Choosing operators to bound an ionization energy: 8 electrons in 6 orbitals of methoxyamine with its C–O bond stretched to 1.65 Å

Methoxyamine (CH₅NO, SMILES CON), with its C–O bond stretched from 1.41 to 1.65 Å. Bond lengths in Å: C–H4 1.09. We keep 8 electrons in 6 localized RHF/def2-SVP orbitals, and freeze the other 18. Filled in the mean field: 1 = sp(O), 2 = σ(C–H4), 3 = σ(C–O), 4 = p(O). Empty: 5 = σ*(C–O), 6 = σ*(C–H4).

Let a_p and b_p remove an up and a down electron from orbital p, and E_pq = a_p†a_q + b_p†b_q. Then H = Σ h_pq E_pq + ½ Σ (pq|rs) (E_pq E_rs − δ_qr E_ps) is defined by these rounded integrals, with h_pq = h_qp and (pq|rs) = (qp|rs) = (rs|pq). Any others are set to zero. That can drop small repulsion integrals, apart from their mean field, which we add to h. With that and the rounding, this H is only a model of the active space. Energies are in millihartree.
h11 = −4688, h22 = −3141, h33 = −4476, h44 = −4309, h55 = −3455, h66 = −2240, h12 = −16, h13 = −359, h15 = 78, h23 = −96, h25 = −159, h26 = −255, h35 = 624, h36 = −44, h56 = −122
(11|11) = 893, (11|22) = 254, (11|33) = 564, (11|44) = 728, (11|55) = 482, (11|66) = 249, (22|22) = 708, (22|33) = 358, (22|44) = 259, (22|55) = 431, (22|66) = 637, (33|33) = 737, (33|44) = 614, (33|55) = 615, (33|66) = 360, (44|44) = 776, (44|55) = 501, (44|66) = 257, (55|55) = 610, (55|66) = 433, (66|66) = 628
(13|13) = 36, (14|14) = 112, (15|15) = 39, (25|25) = 25, (26|26) = 152, (34|34) = 49, (35|35) = 176, (45|45) = 21, (56|56) = 24
(11|15) = 34, (11|25) = 24, (11|26) = 24, (11|35) = −184, (11|56) = 22, (22|12) = −13, (22|13) = 13, (22|15) = −28, (22|35) = 90, (22|36) = 22, (33|13) = 52, (33|15) = −47, (33|23) = 18, (33|25) = 32, (33|26) = 71, (33|35) = −110, (33|56) = 21, (44|13) = 30, (44|25) = 24, (44|26) = 32, (44|35) = −185, (44|56) = 20, (55|13) = 27, (55|15) = −39, (55|23) = 15, (55|25) = 21, (55|26) = 101, (66|15) = −29, (66|35) = 92, (66|36) = 17
(13|15) = −34, (13|35) = −20, (14|34) = 40, (14|45) = −18, (23|25) = 15, (23|56) = 12, (25|56) = 21, (26|35) = 36, (34|45) = −27, (36|56) = 14

Let E₁ be the lowest energy of this finite-basis H for 8 electrons with total spin 0 (sector 1), and E₂ that for 7 electrons with total spin 1/2 (sector 2), in the same orbitals. To bound E₂ − E₁ we need both energies from both sides. ⟨H⟩ is linear in the moments γ_pq = ⟨E_pq⟩ and Γ(pq|rs) = ⟨E_pq E_rs⟩ − δ_qr γ_ps, the spin-free one- and two-electron reduced density matrices (RDMs). As H is real, we can take the state to be real, with γ_pq = γ_qp and Γ(pq|rs) = Γ(rs|pq) = Γ(qp|sr). Minimizing ⟨H⟩ over all values of the moments that meet a chosen set of necessary conditions is a semidefinite program, and gives a lower bound (the variational 2-RDM method, or bootstrap).

Our operators are the excitations E_pq, the triplet excitations M_pq = √6 b_p†a_q, the singlet pairs S_pq = b_q a_p + b_p a_q, the triplet pairs T_pq = √6 a_q a_p, the hole pairs S† and T†, and c_p = √2 a_p and c†. The square roots only clear fractions. Averaging a state over all directions of its spin leaves γ and Γ unchanged, so we always do so, for trial states too. Then γ and Γ determine the averages of our operators' products. Normal ordering gives
⟨E_pq†E_rs⟩ = δ_pr γ_qs + Γ(qp|rs)
⟨M_pq†M_rs⟩ = 3δ_pr γ_qs − Γ(qp|rs) − 2Γ(qs|rp)
⟨S_pq†S_rs⟩ = Γ(pr|qs) + Γ(ps|qr)
⟨T_pq†T_rs⟩ = Γ(pr|qs) − Γ(ps|qr)
For holes, add 2δ_pq w_rs + 2δ_rs w_pq − δ_ps w_rq − δ_rq w_ps to each Γ(pq|rs), where w = δ − γ.

The N-representability conditions that we impose are:
- Sum rules, two for the number of electrons and one for the total spin: in sector 1, Σ γ_pp = 8, Σ_r Γ(pq|rr) = 7γ_pq and Σ_r Γ(pr|rq) = −2γ_pq, and in sector 2, Σ γ_pp = 7, Σ_r Γ(pq|rr) = 6γ_pq and Σ Γ(pq|qp) = −12.
- Box bounds: 0 ≤ γ_pp ≤ 2, 0 ≤ Γ(pp|qq) ≤ 4, and any other γ is within ±1 and Γ within ±2.
- ⟨A†A⟩ ≥ 0 for each single operator A above.
- The square O†O has ⟨O†O⟩ ≥ 0 for every real combination O of the operators in a chosen basis, so that their moment matrix ⟨A†B⟩ is positive semidefinite. It has a block for each type of operator, and the constant 1 counts as type E. Complete blocks give the P (S, T), Q (S†, T†) and G (E, M) conditions.

This H is small enough to diagonalize, so we do that first. To make a trial state for each sector, we take the main kets of its exact lowest state, and optimize and round their amplitudes. Each trial state, which we don't normalize, gives an upper bound. In its kets, pq creates the singlet pair a_p†b_q† + a_q†b_p†, pp creates a_p†b_p†, and a lone p creates a_p†.
ψ₁ = 200|11 22 33 44⟩ − 26|11 22 44 55⟩ − 17|11 33 44 66⟩ − 5|13 22 44 55⟩ + 4|11 22 35 44⟩ − 4|22 33 44 55⟩ − 3|11 22 33 55⟩ − 3|11 26 35 44⟩ − 3|11 33 44 55⟩ + 2|11 44 55 66⟩ − 2|15 22 33 44⟩ − |11 23 44 55⟩
Its energy is U₁ ≈ −19440.044, and its correlation energy, counted from its first ket, is 40. The orbitals hold 2.00, 1.98, 1.96, 2.00, 0.04 and 0.02 electrons.

ψ₂ = 200|11 22 33 4⟩ − 32|11 22 35 4⟩ − 17|11 33 66 4⟩ + 13|11 25 33 4⟩ + 10|15 22 33 4⟩ − 9|11 22 55 4⟩ + 9|11 26 33 4⟩ + 7|11 22 34 5⟩ − 5|11 26 35 4⟩ − 4|11 33 55 4⟩ + 3|11 35 66 4⟩ + |11 23 55 4⟩ + |11 26 55 4⟩ − |15 33 66 4⟩
Its energy is U₂ ≈ −19002.534, and its correlation energy, counted from the determinant of its most occupied natural orbitals, is 26. The orbitals hold 2.00, 1.97, 1.93, 1.00, 0.08 and 0.02 electrons. We also solve each sector with complete blocks beforehand, and use those bounds and the exact energies to decide when to stop.

Each sector's gap is its U minus its lower bound, a gain is a rise of that bound, and the window on E₂ − E₁ is the sum of the two gaps. We use one basis for both sectors. We start with the operators that come nearest to annihilating ψ₁:
Block E: all but the constant, E11, E22, E33, E44, E51, E52, E53, E54, E61, E62, E63 and E64
Block M: all but M51, M52, M53, M54, M61, M62, M63 and M64
Block S: S15, S16, S25, S26, S35, S36, S45, S46, S55, S56, S66
Block S†: all but S55†, S56† and S66†
Block T: all but T12, T13, T14, T23, T24 and T34
Block T†: all but T36† and T56†
Block c: c5, c6
Block c†: all but c5† and c6†
The bounds are then −20378 and −20056.

At each step we look for single operators or groups of up to three that would rule out either sector's minimizer, and shortlist them by cheap estimates that use the trial states. We try each candidate by solving both sectors again, and keep the one that narrows the window most per operator. Those that we show or work through are picked afterwards: the winner, the best for each sector alone, and a sample that favours the better ones. We give each with the lowest eigenvalue that its block would have at each sector's minimizer. It can gain only where that is negative. Choices are made before rounding, and ties or very near ties are broken arbitrarily. Gains, losses and computed bounds follow from the rounded gaps, so a very small gain or loss shows as zero. Moments, matrix entries, weights and other diagnostics are each rounded from unrounded values, so they can disagree in the last digits, or show as zero when small. Numbers are computed in floating point unless they are called proved. Proved bounds are rounded outwards, and their differences come from the printed numbers. By the minimizer we mean the optimal moments, taken near their analytic centre if they aren't unique.

The dual solution is a certificate: it writes ⟨H⟩ as the bound plus nonnegative terms, such as weighted squares. A term's slack is its value in ψ, so the slacks add up to the gap and show where the bound, or ψ, falls short. In a tight certificate, an operator's square can therefore have a large weight only if the operator nearly annihilates ψ. A certificate's split into squares isn't unique, so squares that we quote in different places can come from different splits.

Step 1. The gaps are 938 and 1053. We try 20 candidates, and show 5.
Sector 1. Terms with most slack, taking at most one from each block: 176(2 + Γ(35|35)) has 307; 152(2 + Γ(26|26)) has 278; 72(2 + Γ(26|35)) has 140.
Sector 2. Slack in each block or other part of the certificate, leaving out any that rounds to zero: box bounds 923, E 13, M 29, S 5, S† 30, T 4, T† 49.
Sector 2. The off-diagonal moments that lower the minimizer's energy most, relative to ψ₂, are γ35 = −0.63 (−0.32 in ψ₂; coefficient 1248 in ⟨H⟩, counting every term with this moment), γ26 = 0.79 (0.09 in ψ₂; coefficient −510 in ⟨H⟩) and Γ(35|35) = −2 (−0.08 in ψ₂; coefficient 176 in ⟨H⟩).
The minimizer in sector 2 has Γ(15|15) = −2 (0.00 in ψ₂; coefficient 39 in ⟨H⟩), Γ(45|45) = −2 (0.00 in ψ₂; coefficient 21 in ⟨H⟩), γ11 = 1.96, γ44 = 1, γ55 = 0.23, Γ(11|11) = 1.92, Γ(14|14) = 0, Γ(44|44) = 0 and Γ(55|55) = 0.19. For O = S11† + S44† + S55†,
⟨O†O⟩ = [4 − 4γ11 + 2Γ(11|11)] + [4 − 4γ44 + 2Γ(44|44)] + [4 − 4γ55 + 2Γ(55|55)] + 4Γ(14|14) + 4Γ(15|15) + 4Γ(45|45) = 0.00 + 0.00 + 3.46 + 0.00 − 8.00 − 8.00 = −12.54, against 3.7 in ψ₂.
add | eigenvalue in sector 1 | in sector 2 | gain in sector 1 | in sector 2
E52 | −1.8 | −1.5 | 57 | 75
E53, E62 | −3.4 | −3.3 | 735 | 707
M54 | −4.9 | −4.6 | 48 | 50
S55† | −6.7 | −6.6 | 503 | 490
S66† | −2.9 | −2.9 | 291 | 287
We keep S55†, which puts a singlet pair into σ*(C–O). To see why S33† and S55† go together, note that S33†|11 22 44 55⟩ = S55†|11 22 33 44⟩. These kets have amplitudes −26 and 200 in ψ₁, so they cancel in S33† + 0.13 S55†. Its square averages to less than 0.00001 in ψ₁, against 0.066 for S33† alone. The new certificate in sector 1 has S55† in the square of S33† + 0.22 S11† + 0.2 S26† + 0.14 S55† + …, with weight 305, and its cross terms with S55† supply all of the coefficient 176 of Γ(35|35) in ⟨H⟩.

Step 2. The gaps are 435 and 563. We try 18 candidates, and show 7.
Sector 2. Off the diagonal, the energy is lowered most by γ26 = 0.87 (0.09 in ψ₂; coefficient −510 in ⟨H⟩), Γ(26|26) = −2 (−0.17 in ψ₂; coefficient 152 in ⟨H⟩), Γ(35|44) = 0.30 (−0.32 in ψ₂; coefficient −370 in ⟨H⟩) and Γ(26|35) = −2 (−0.09 in ψ₂; coefficient 72 in ⟨H⟩).
The minimizer in sector 2 has Γ(26|35) = −2 (−0.09 in ψ₂; coefficient 72 in ⟨H⟩), Γ(26|26) = −2 (−0.17 in ψ₂; coefficient 152 in ⟨H⟩), γ22 = 1.75, γ55 = 0.32, γ66 = 0.24, Γ(26|53) = −0.13, Γ(26|62) = 0.00 and Γ(35|53) = −0.12. For O = E35 + E62 + 0.9 E26,
⟨O†O⟩ = [γ55 + Γ(35|53)] + [γ22 + Γ(26|62)] + 0.81[γ66 + Γ(26|62)] + 2Γ(26|35) + 1.8Γ(26|53) + 1.8Γ(26|26) = 0.20 + 1.75 + 0.19 − 4.00 − 0.23 − 3.60 = −5.69, against 1.6 in ψ₂.
add | eigenvalue 1 | eigenvalue 2 | gain 1 | gain 2
E11 | −0.83 | −0.62 | 2 | 29
E33 | −0.84 | −0.44 | 2 | 22
E44 | −0.83 | −0.89 | 2 | 46
E62 | −2.2 | −2.1 | 403 | 396
M64 | −1.2 | −1.1 | 2 | 24
S22 | −2.9 | −3.0 | 283 | 287
S66† | −2.9 | −3.1 | 286 | 286
We keep E62, which moves an electron from σ(C–H4) to σ*(C–H4).

Step 3. The gaps are 32.1 and 166.7. We try 19 candidates, and show 8.
The minimizer in sector 2 has Γ(35|35) = −0.55 (−0.08 in ψ₂; coefficient 176 in ⟨H⟩), Γ(55|55) = 0.24 (0.00 in ψ₂), Γ(33|55) = 0.25 (0.09 in ψ₂), γ33 = 1.76, γ35 = −0.14, γ55 = 0.293, Γ(35|53) = −0.14 and Γ(35|55) = −0.083. For O = M35 − 0.8 M55 − 0.3 M53,
⟨O†O⟩ = [3γ55 − 2Γ(33|55) − Γ(35|53)] + 0.64[3γ55 − 3Γ(55|55)] + 0.09[3γ33 − 2Γ(33|55) − Γ(35|53)] + 4.8Γ(35|55) + 1.8Γ(35|35) + 0.48[3γ35 − 3Γ(35|55)] = 0.52 + 0.10 + 0.44 − 0.40 − 0.99 − 0.08 = −0.41, against 0.10 in ψ₂.
add | eigenvalue 1 | eigenvalue 2 | gain 1 | gain 2
E22, E44, E53 | −0.12 | −1.0 | 18.5 | 144.0
E44 | −0.0047 | −0.51 | 0.4 | 29.7
E53 | −0.12 | −0.24 | 15.8 | 34.4
M53 | −0.060 | −0.32 | 0.1 | 17.2
M53, M62 | −0.22 | −0.58 | 6.9 | 22.3
S33 | −0.018 | −0.18 | 0.2 | 4.0
S66† | −0.10 | −0.56 | 8.4 | 29.5
T36† | −0.0013 | −0.15 | 0.0 | 3.3
We keep E22, E44 and E53. The sum E22 + E66 counts the electrons in σ(C–H4) and σ*(C–H4) together, and that number fluctuates much less than its parts: its variance is 0.0092 in ψ₂, against 0.043 for E22 alone. The new certificate in sector 2 has E22 in the square of E35 − 0.54 E44 + 0.49 E66 + 0.46 E22 − 0.19 E15 + …, with weight 210, and its cross terms with E22 supply −36 of the coefficient −56 of Γ(15|22) in ⟨H⟩.

Step 4. The gaps are 13.62 and 22.73. We try 18 candidates, and show 6.
The minimizer in sector 2 has γ66 = 0.0376 (0.020 in ψ₂), Γ(22|22) = 1.921 (1.96 in ψ₂), γ22 = 1.9574, γ23 = 0.029, Γ(22|23) = 0.029, Γ(22|66) = 0.0240, Γ(23|32) = −1.88, Γ(23|66) = 0.002 and Γ(66|66) = 0.006. For O = E66 + 0.9 E22 + 0.3 E32 − 1.8,
⟨O†O⟩ = [γ66 + Γ(66|66)] + 0.81[γ22 + Γ(22|22)] + 0.09[γ22 + Γ(23|32)] + 3.24 + 1.8Γ(22|66) + 0.6Γ(23|66) − 3.6γ66 + 0.54Γ(22|23) − 3.24γ22 − 1.08γ23 = 6.4321 (diagonal) − 6.4486 (cross terms) = −0.0165, against 0.0026 in ψ₂.
add | eigenvalue 1 | eigenvalue 2 | gain 1 | gain 2
1 | −0.00081 | −0.0063 | 0.50 | 1.90
S12 | −0.00028 | −0.0012 | 0.01 | 0.01
S22 | −0.11 | −0.10 | 8.29 | 6.36
S23 | −0.000089 | −0.0083 | 0.00 | 0.08
S66† | −0.10 | −0.10 | 10.19 | 7.89
T36† | −0.0015 | −0.015 | 0.05 | 0.47
We keep S66†, which puts a singlet pair into σ*(C–H4). Note that S22†|11 33 44 66⟩ = S66†|11 22 33 44⟩. These kets have amplitudes −17 and 200 in ψ₁, so they cancel in S22† + 0.085 S66†. Its square averages to 0.0010 in ψ₁, against 0.029 for S22† alone. The new certificate in sector 1 has S66† in the square of S22† + 0.09 S66† − 0.08 S26† + 0.03 S35† + …, with weight 212, and its cross terms with S66† supply 79 of the coefficient 152 of Γ(26|26) in ⟨H⟩.

Step 5. The gaps are 3.43 and 14.84. We try 24 candidates, and show 7.
Sector 1. Slack by part: E 2.06, M 0.53, S 0.08, S† 0.63, T 0.02, T† 0.11.
Sector 2. Slack by part: E 7.4, M 1.1, S 0.3, S† 3.6, T 0.8, T† 1.6.
The minimizer in sector 2 has γ66 = 0.0300 (0.020 in ψ₂), Γ(66|66) = 0.0064 (0.014 in ψ₂), Γ(22|22) = 1.945 (1.958 in ψ₂), γ22 = 1.9601 and Γ(22|66) = 0.0068. For O = E66 + 0.7 E22 − 1.4,
⟨O†O⟩ = [γ66 + Γ(66|66)] + 0.49[γ22 + Γ(22|22)] + 1.96 + 1.4Γ(22|66) − 2.8γ66 − 1.96γ22 = 0.0364 + 1.9135 + 1.9600 + 0.0095 − 0.0840 − 3.8418 = −0.0064, against 0.0076 in ψ₂.
add | eigenvalue 1 | eigenvalue 2 | gain 1 | gain 2
1 | −0.0010 | −0.0064 | 0.55 | 1.93
E33 | −0.0045 | −0.027 | 0.58 | 3.02
E51 | −0.0045 | −0.010 | 0.64 | 1.29
S13, S22, S33 | −0.029 | −0.069 | 0.71 | 5.12
S33, S44 | −0.0075 | −0.077 | 0.11 | 2.10
T12 | −0.00010 | −0.00044 | 0.00 | 0.01
T13 | −0.000001 | −0.0013 | 0.00 | 0.02
We keep E33, which counts the electrons in σ(C–O). The sum E33 + E55 counts the electrons in σ(C–O) and σ*(C–O) together, and that number fluctuates much less than its parts: its variance is 0.014 in ψ₂, against 0.065 for E33 alone. The new certificate in sector 2 has E33 in the square of E26 − 0.7 E66 + 0.54 E33 + 0.5 E55 + …, with weight 78.

Step 6. The gaps are 2.848 and 11.82. We try 23 candidates, and show 6.
The minimizer in sector 2 has Γ(35|35) = −0.18 (−0.08 in ψ₂; coefficient 176 in ⟨H⟩). For A = M35, B = M55 and C = M53,
⟨A†A⟩ = 3γ55 − 2Γ(33|55) − Γ(35|53) = 0.043
⟨A†B⟩ = −3Γ(35|55) = −0.051, ⟨B†B⟩ = 3γ55 − 3Γ(55|55) = 0.22
⟨A†C⟩ = −3Γ(35|35) = 0.53, ⟨B†C⟩ = 3γ35 − 3Γ(35|55) = −0.92, ⟨C†C⟩ = 3γ33 − 2Γ(33|55) − Γ(35|53) = 5.51
So O = A − 0.4B − 0.17C has ⟨O†O⟩ = −0.027, against 0.026 in ψ₂.
add | eigenvalue 1 | eigenvalue 2 | gain 1 | gain 2
E51 | −0.0042 | −0.0093 | 0.567 | 1.22
M53 | −0.0016 | −0.063 | 0.025 | 2.12
S22 | −0.021 | −0.037 | 0.436 | 1.13
S22, S33, S44 | −0.032 | −0.068 | 0.547 | 2.37
S44 | −0.000032 | −0.019 | 0.000 | 0.03
T23 | −0.00065 | −0.015 | 0.011 | 0.28
We keep M53, which moves an electron from σ(C–O) to σ*(C–O) and flips its spin. Note that M55|11 22 35 4⟩ = M53|11 22 33 4⟩. These kets have amplitudes −32 and 200 in ψ₂, so they cancel in M55 + 0.16 M53. Its square averages to 0.048 in ψ₂, against 0.22 for M55 alone. The new certificate in sector 2 has M53 in the square of M35 − 0.44 M55 + 0.22 M33 − 0.19 M53 + …, with weight 78, and its cross terms with M53 supply 88 of the coefficient 176 of Γ(35|35) in ⟨H⟩.

Step 7. The gaps are 2.823 and 9.70. We try 19 candidates, and show 9.
Sector 2. Terms with most slack: the square of E35 + 0.55 E26 − 0.44 E44 + 0.36 E22 + … with weight 197 has 1.8; the square of M45 + 0.19 M43 − 0.18 M14 − 0.15 M34 + … with weight 53 has 1.1; the square of S22† + 0.75 S11† + 0.28 S26† + 0.24 S44† + … with weight 89 has 0.9.
The minimizer in sector 2 has Γ(66|66) = 0.007 (0.014 in ψ₂), Γ(26|26) = −0.196 (−0.166 in ψ₂; coefficient 152 in ⟨H⟩) and Γ(22|22) = 1.94. For O = S66 + 0.1 S22,
⟨O†O⟩ = 2Γ(66|66) + 0.02Γ(22|22) + 0.4Γ(26|26) = 0.014 + 0.039 − 0.078 = −0.025, against 0.0010 in ψ₂.
add | eigenvalue 1 | eigenvalue 2 | gain 1 | gain 2
E11 | −0.00036 | −0.0050 | 0.043 | 0.70
E51 | −0.0043 | −0.0051 | 0.616 | 0.73
M51 | −0.00050 | −0.011 | 0.004 | 0.43
M62 | −0.016 | −0.038 | 0.131 | 0.91
S13, S22, S33 | −0.036 | −0.034 | 0.562 | 1.70
S22 | −0.021 | −0.034 | 0.422 | 1.34
S22, S33 | −0.032 | −0.034 | 0.526 | 1.53
S56† | −0.0042 | −0.0052 | 0.028 | 0.04
T23 | −0.00079 | −0.0013 | 0.017 | 0.01
We keep S22, which takes a singlet pair from σ(C–H4). Note that S66|11 33 66 4⟩ = S22|11 22 33 4⟩. These kets have amplitudes −17 and 200 in ψ₂, so they cancel in S66 + 0.085 S22. Its square averages to 0.00011 in ψ₂, against 0.028 for S66 alone. The new certificate in sector 2 has S22 in the square of S66 + 0.23 S55 − 0.18 S56 + 0.1 S22 + …, with weight 61, and its cross terms with S22 supply 25 of the coefficient 152 of Γ(26|26) in ⟨H⟩.

Step 8. The gaps are 2.401 and 8.36. We try 23 candidates, and show 9.
Sector 2. Slack by part: E 3.1, M 2.6, S 0.6, S† 1.6, T 0.2, T† 0.3.
The minimizer in sector 1 has Γ(26|35) = −0.083 (−0.059 in ψ₁; coefficient 72 in ⟨H⟩) and Γ(15|26) = 0.05 (0.00 in ψ₁; coefficient 0 in ⟨H⟩). For A = E26, B = E62, C = E53 and D = E51,
⟨A†A⟩ = γ66 + Γ(26|62) = 0.01959
⟨A†B⟩ = Γ(26|26) = −0.1776, ⟨B†B⟩ = γ22 + Γ(26|62) = 1.982
⟨A†C⟩ = Γ(26|35) = −0.0829, ⟨B†C⟩ = Γ(26|53) = 0.019, ⟨C†C⟩ = γ33 + Γ(35|53) = 1.96
⟨A†D⟩ = Γ(15|26) = 0.047, ⟨B†D⟩ = Γ(15|62) = −0.01, ⟨C†D⟩ = γ13 + Γ(15|53) = 0.00, ⟨D†D⟩ = γ11 + Γ(15|51) = 1.96
So O = A + 0.09B + 0.04C − 0.02D has ⟨O†O⟩ = −0.00074, against 0.0012 in ψ₁.
add | eigenvalue 1 | eigenvalue 2 | gain 1 | gain 2
1 | −0.000057 | −0.0014 | 0.043 | 0.86
E11 | −0.00026 | −0.0060 | 0.043 | 0.86
E51 | −0.0042 | −0.0043 | 0.597 | 0.72
E54 | −0.000013 | −0.0011 | 0.001 | 0.05
M62 | −0.013 | −0.019 | 0.136 | 0.27
S11, S13, S33 | −0.011 | −0.016 | 0.203 | 0.47
S13 | −0.000084 | −0.0013 | 0.003 | 0.02
T12, T23 | −0.00014 | −0.0041 | 0.001 | 0.03
T36†, T56† | −0.00035 | −0.0025 | 0.008 | 0.03
We keep E51, which moves an electron from sp(O) to σ*(C–O).

Step 9. The gaps are 1.804 and 7.64. We try 22 candidates, and show 10.
Sector 1. Terms with most slack: the square of E66 + 0.98 E22 − 0.52 E44 − 0.47 E33 + … with weight 85 has 0.47; the square of S22† + 0.45 S11† + 0.24 S33† − 0.16 S13† + … with weight 140 has 0.21.
The minimizer in sector 2 has Γ(55|55) = 0.015 (0.005 in ψ₂). For A = M55, B = M31, C = M53 and D = M52,
⟨A†A⟩ = 3γ55 − 3Γ(55|55) = 0.2149
⟨A†B⟩ = −Γ(13|55) − 2Γ(15|53) = 0.0523, ⟨B†B⟩ = 3γ11 − 2Γ(11|33) − Γ(13|31) = 0.225
⟨A†C⟩ = 3γ35 − 3Γ(35|55) = −0.9866, ⟨B†C⟩ = −3Γ(13|53) = −0.017, ⟨C†C⟩ = 3γ33 − 2Γ(33|55) − Γ(35|53) = 5.550
⟨A†D⟩ = 3γ25 − 3Γ(25|55) = 0.417, ⟨B†D⟩ = −2Γ(12|53) − Γ(13|52) = −0.002, ⟨C†D⟩ = 3γ23 − 2Γ(23|55) − Γ(25|53) = 0.08, ⟨D†D⟩ = 3γ22 − 2Γ(22|55) − Γ(25|52) = 5.68
So O = A − 0.2B + 0.18C − 0.08D has ⟨O†O⟩ = −0.0039, against 0.013 in ψ₂.
add | eigenvalue 1 | eigenvalue 2 | gain 1 | gain 2
1 | −0.000072 | −0.00081 | 0.030 | 0.45
E11 | −0.00024 | −0.0034 | 0.030 | 0.45
E52 | −0.0020 | −0.0066 | 0.081 | 0.05
E63 | −0.00021 | −0.0012 | 0.018 | 0.07
M52 | −0.0037 | −0.012 | 0.035 | 0.29
M62 | −0.015 | −0.018 | 0.222 | 0.26
M63 | −0.0011 | −0.0043 | 0.010 | 0.07
S23 | −0.0018 | −0.0052 | 0.016 | 0.10
T12, T13, T23 | −0.00017 | −0.0032 | 0.001 | 0.06
T36† | −0.000067 | −0.00043 | 0.002 | 0.01
We keep M62, which moves an electron from σ(C–H4) to σ*(C–H4) and flips its spin. Note that M26|11 33 66 4⟩ = −M62|11 22 33 4⟩. These kets have amplitudes −17 and 200 in ψ₂, so they cancel in M26 − 0.085 M62. Its square averages to 0.00033 in ψ₂, against 0.042 for M26 alone.

Step 10. The gaps are 1.582 and 7.38. We try 21 candidates, and show 10.
The minimizer in sector 2 has Γ(25|33) = 0.27 (0.23 in ψ₂; coefficient 64 in ⟨H⟩) and Γ(23|35) = −0.142 (−0.120 in ψ₂; coefficient 0 in ⟨H⟩). For A = T35, B = T15, C = T23 and D = T12,
⟨A†A⟩ = Γ(33|55) − Γ(35|53) = 0.0427
⟨A†B⟩ = Γ(13|55) − Γ(15|53) = 0.0580, ⟨B†B⟩ = Γ(11|55) − Γ(15|51) = 0.239
⟨A†C⟩ = Γ(23|35) − Γ(25|33) = −0.415, ⟨B†C⟩ = Γ(12|53) − Γ(13|52) = −0.002, ⟨C†C⟩ = Γ(22|33) − Γ(23|32) = 5.70
⟨A†D⟩ = Γ(13|25) − Γ(15|23) = 0.000, ⟨B†D⟩ = Γ(11|25) − Γ(12|51) = 0.42, ⟨C†D⟩ = Γ(12|23) − Γ(13|22) = −0.06, ⟨D†D⟩ = Γ(11|22) − Γ(12|21) = 5.87
So O = A − 0.3B + 0.07C + 0.02D has ⟨O†O⟩ = −0.0035, against 0.010 in ψ₂.
add | eigenvalue 1 | eigenvalue 2 | gain 1 | gain 2
1 | −0.000052 | −0.00080 | 0.023 | 0.43
E11 | −0.00016 | −0.0033 | 0.023 | 0.43
E61 | −0.000068 | −0.000045 | 0.007 | 0.01
M51 | −0.0013 | −0.0086 | 0.030 | 0.38
S11, S13, S33 | −0.0094 | −0.012 | 0.160 | 0.30
S33 | −0.0058 | −0.0071 | 0.090 | 0.13
S44 | −0.000027 | −0.034 | 0.000 | 0.09
T12, T23 | −0.00059 | −0.0035 | 0.006 | 0.05
T13, T23 | −0.00052 | −0.0035 | 0.006 | 0.07
T36† | −0.00022 | −0.0010 | 0.004 | 0.02
We keep the constant.

Step 11. The gaps are 1.559 and 6.95. We try 20 candidates, and show 5.
The minimizer in sector 2 has Γ(35|35) = −0.13 (−0.08 in ψ₂; coefficient 176 in ⟨H⟩) and Γ(25|65) = −0.006 (−0.002 in ψ₂; coefficient 42 in ⟨H⟩). For A = S26, B = S55, C = S35 and D = S33,
⟨A†A⟩ = Γ(22|66) + Γ(26|62) = 0.0108
⟨A†B⟩ = 2Γ(25|65) = −0.0126, ⟨B†B⟩ = 2Γ(55|55) = 0.030
⟨A†C⟩ = Γ(23|65) + Γ(25|63) = −0.0067, ⟨B†C⟩ = 2Γ(35|55) = 0.0422, ⟨C†C⟩ = Γ(33|55) + Γ(35|53) = 0.132
⟨A†D⟩ = 2Γ(23|63) = −0.007, ⟨B†D⟩ = 2Γ(35|35) = −0.263, ⟨C†D⟩ = 2Γ(33|35) = −0.656, ⟨D†D⟩ = 2Γ(33|33) = 3.72
So O = A + 0.9B + 0.5C + 0.16D has ⟨O†O⟩ = −0.011, against 0.012 in ψ₂.
add | eigenvalue 1 | eigenvalue 2 | gain 1 | gain 2
M52 | −0.0039 | −0.014 | 0.054 | 0.37
S11, S13, S33 | −0.0094 | −0.011 | 0.167 | 0.41
S33 | −0.0057 | −0.0059 | 0.094 | 0.18
T12, T13, T23 | −0.00051 | −0.0045 | 0.005 | 0.10
T13 | 0.0001 | −0.00045 | 0.000 | 0.01
We keep M52, which moves an electron from σ(C–H4) to σ*(C–O) and flips its spin.

Step 12. The gaps are 1.505 and 6.58. We try 22 candidates, and show 7.
Sector 2. Terms with most slack: the square of E66 + 0.99 E22 + 0.93 E35 − 2.04 + … with weight 186 has 1.3; the square of S22† + 0.79 S11† + 0.37 S44† − 0.3 S35† + … with weight 57 has 0.7; the square of M35 − 0.7 M55 + 0.39 M13 + 0.33 M15 + … with weight 69 has 0.6.
The minimizer in sector 2 has Γ(55|55) = 0.012 (0.005 in ψ₂) and Γ(35|55) = 0.021 (0.014 in ψ₂; coefficient 0 in ⟨H⟩). For A = M55, B = M53, C = M52 and D = M51,
⟨A†A⟩ = 3γ55 − 3Γ(55|55) = 0.2207
⟨A†B⟩ = 3γ35 − 3Γ(35|55) = −0.9899, ⟨B†B⟩ = 3γ33 − 2Γ(33|55) − Γ(35|53) = 5.554
⟨A†C⟩ = 3γ25 − 3Γ(25|55) = 0.401, ⟨B†C⟩ = 3γ23 − 2Γ(23|55) − Γ(25|53) = 0.077, ⟨C†C⟩ = 3γ22 − 2Γ(22|55) − Γ(25|52) = 5.68
⟨A†D⟩ = 3γ15 − 3Γ(15|55) = 0.289, ⟨B†D⟩ = 3γ13 − 2Γ(13|55) − Γ(15|53) = 0.058, ⟨C†D⟩ = 3γ12 − 2Γ(12|55) − Γ(15|52) = −0.02, ⟨D†D⟩ = 3γ11 − 2Γ(11|55) − Γ(15|51) = 5.72
So O = A + 0.18B − 0.07C − 0.05D has ⟨O†O⟩ = −0.0017, against 0.0086 in ψ₂.
add | eigenvalue 1 | eigenvalue 2 | gain 1 | gain 2
E61 | −0.000061 | −0.000094 | 0.005 | 0.01
M51 | −0.0012 | −0.0078 | 0.026 | 0.41
S11, S13, S33 | −0.0095 | −0.010 | 0.162 | 0.48
S33 | −0.0059 | −0.0062 | 0.099 | 0.24
S56† | −0.0012 | −0.0045 | 0.033 | 0.06
T12, T23 | −0.00020 | −0.0010 | 0.002 | 0.01
T56† | −0.00047 | −0.00015 | 0.010 | 0.01
We keep M51, which moves an electron from sp(O) to σ*(C–O) and flips its spin.

With 14 operators added, the gaps are 1.479 and 6.17. We stop here, because little is left to gain in this way. Complete blocks would leave 1.161 and 5.48. This is what each of the earlier choices is now worth:
operators | loss in sector 1 if removed | in sector 2
S55† | 44.9 | 42.9
E62 | 10.89 | 7.79
E22, E44, E53 | 15.87 | 65.0
S66† | 1.347 | 1.03
E33 | 0.038 | 0.50
M53 | 0.150 | 2.33
S22 | 0.426 | 1.17
E51 | 0.631 | 0.16
M62 | 0.261 | 0.47
1 | 0.024 | 0.41
M52 | 0.048 | 0.44

The sum-of-squares certificate for the conditions that we chose, rounded to rational numbers and verified in exact arithmetic, proves E₁ ≥ −19441.523. These are some of its main squares:
weight | operator | slack
418 | E26 − 0.16 E66 + 0.14 E55 − 0.14 E22 + … | 0.26
373 | E35 + 0.24 E66 + 0.24 E22 − 0.47 + … | 0.13
201 | E66 + 0.98 E22 − 0.2 E23 − 1.9 + … | 0.38
60 | M35 + 0.23 M33 − 0.13 M53 + 0.13 M11 + … | 0.06

The sum-of-squares certificate for the conditions that we chose, rounded to rational numbers and verified in exact arithmetic, proves E₂ ≥ −19008.71. These are some of its main squares:
weight | operator | slack
459 | E26 + 0.1 E55 + 0.09 E62 − 0.21 + … | 0.2
204 | E22 + 0.97 E66 + 0.8 E35 − 1.83 + … | 1.2
103 | M35 + 0.45 M15 − 0.36 M55 + 0.26 M33 + … | 0.5
80 | S35† + 0.83 S15† − 0.27 S33† − 0.25 S13† + … | 0.2

With the trial states, we have proved −19441.53 ≤ E₁ ≤ −19440.04 and −19008.71 ≤ E₂ ≤ −19002.53, and so 431.33 ≤ E₂ − E₁ ≤ 439.00. In particular, sector 1 is the lower. This holds for this rounded H, and is not a bound for the real molecule. Our earlier diagonalization gave E₂ − E₁ ≈ 437.12.